Four bosons in a box with two barriers, in one dimension

Four bosons (ħ = m = 1) move in the continuum between hard walls at x = ±2, in the potential v(x) = χ[−0.75, −0.25] + 2χ[0.25, 0.75], where χ is 1 on its interval and 0 elsewhere. They have the softened dipolar repulsion w(r) = 0.5/(r² + 1)^(3/2). E is the lowest level, and E′ the second level.

Bounds, including those on w, one-particle levels and Onsager's cost, are rounded outwards (lower ones down, upper ones up). Tabulated gaps and the percentage recovered come from the printed numbers.

The lowest one-particle levels are:
orbital | free wavenumber | energy to first order in v | certified at least
1 | (1/4)π | 0.308 + 0.633 | 0.856
2 | (1/2)π | 1.234 + 0.375 | 1.564
3 | (3/4)π | 2.776 + 0.167 | 2.965
Dropping w gives E ≥ 4 × 0.856 = 3.424, and w ≥ w(4) ≥ 0.007 for each of six pairs raises that to 3.466.

Onsager: w is positive definite, so the four particles with countercharges 0.9, 1.2, 0.9 and 0.9 at −1.25, −0.5, 0.25 and 1 have energy ≥ 0, self-terms included. In place of their repulsion, v gains 0.9w(|x + 1.25|) + 1.2w(|x + 0.5|) + 0.9w(|x − 0.25|) + 0.9w(|x − 1|), at a cost of ½(4 + 0.9² + 1.2² + 0.9² + 0.9²)w(0) + 2.97w(0.75) + 1.89w(1.5) + 0.81w(2.25) ≤ 2.917. The new levels give E ≥ 4 × 1.828 − 2.917 = 4.395, recovering 67% of w's effect (about 1.45).

A preliminary trial state gives E ≤ 4.88. Bazley's inequality w ≥ P[P(w + c)⁻¹P]⁻¹P − c holds for any projection P and shift c > 0. If P keeps the orbital products with energy under the cutoff 4.88 + 6c, all others stay at or above 4.88, and a finite matrix gives the bound. Projected singly, the pairs in the orbitals (1,1,1,1), even or odd under exchange, would trade means for harmonic means:
pair | number | ⟨w⟩ | 1/⟨1/(w + 0.1)⟩ − 0.1
(1,1) even | 6 | 0.262 | 0.185
First order is about 3.424 + 6 × 0.262 ≈ 4.996. The cutoff 5.48 keeps three states and gives 4.721. The best trial state's main configurations in the first eight orbitals have these uncertified weights.
orbitals | energy | in that matrix's lowest state | in the best trial state
(1,1,1,1) | 4 × 0.856 = 3.424 | 0.9375 | 0.9108
(1,1,1,2) | 3 × 0.856 + 1.564 = 4.132 | 0.0416 | 0.0501
(1,1,2,2) | 2 × 0.856 + 2 × 1.564 = 4.840 | 0.0209 | 0.0209
(1,1,1,3) | 3 × 0.856 + 2.965 = 5.533 | left out | 0.0157
(1,1,3,3) | 2 × 0.856 + 2 × 2.965 = 7.642 | left out | 0.0007
(1,2,2,2) | 0.856 + 3 × 1.564 = 5.548 | left out | 0.0007
(1,1,2,3) | 2 × 0.856 + 1.564 + 2.965 = 6.241 | left out | 0.0005
all others | – | under 0.0005 | 0.0006

Rayleigh–Ritz gives upper bounds, and gaps are relative to w's effect, 1.45.
c | cutoff | states | lower | upper | gap | time
0.1 | 5.48 | 3 | 4.72 | 4.92 | 14% | 30 ms
0.5 | 7.88 | 10 | 4.853 | 4.875 | 1.5% | 30 ms
1.5 | 13.88 | 32 | 4.8706 | 4.8724 | 0.12% | 40 ms
3 | 22.88 | 89 | 4.87186 | 4.87223 | 0.026% | 50 ms
7 | 46.88 | 365 | 4.87200 | 4.87221 | 0.014% | 0.13 s
15 | 94.88 | 1439 | 4.87201 | 4.87221 | 0.014% | 1.5 s
At the fixed cutoff 46.88, c = 0.35 gives 4.87198, c = 3.5 gives 4.87200, c = 7 gives 4.87200 and c = 7.7 gives only the omitted states' 46.88 − 6 × 7.7 = 0.68. Altogether 4.87201 ≤ E ≤ 4.87221. Even without w, the enclosures of the orbital energies would leave a gap of 0.00019.

The same method encloses the other states.
state | bound without w | main orbitals and weight | lower | upper | minus E
second level | 4.132 | (1,1,1,2), 87% | 5.73726 | 5.73745 | [0.86505, 0.86544]
third level | 4.840 | (1,1,2,2), 87% | 6.45243 | 6.45259 | [1.58022, 1.58058]

Other repulsions give:
w | E | E′ − E
0.05/(r² + 1)^(3/2) | [3.58005, 3.58025] | [0.71849, 0.71888]
0.125/(r² + 1)^(3/2) | [3.80891, 3.80911] | [0.73725, 0.73763]
0.25/(r² + 1)^(3/2) | [4.17733, 4.17753] | [0.77539, 0.77578]
0.75/(r² + 1)^(3/2) | [5.52239, 5.52259] | [0.95381, 0.95419]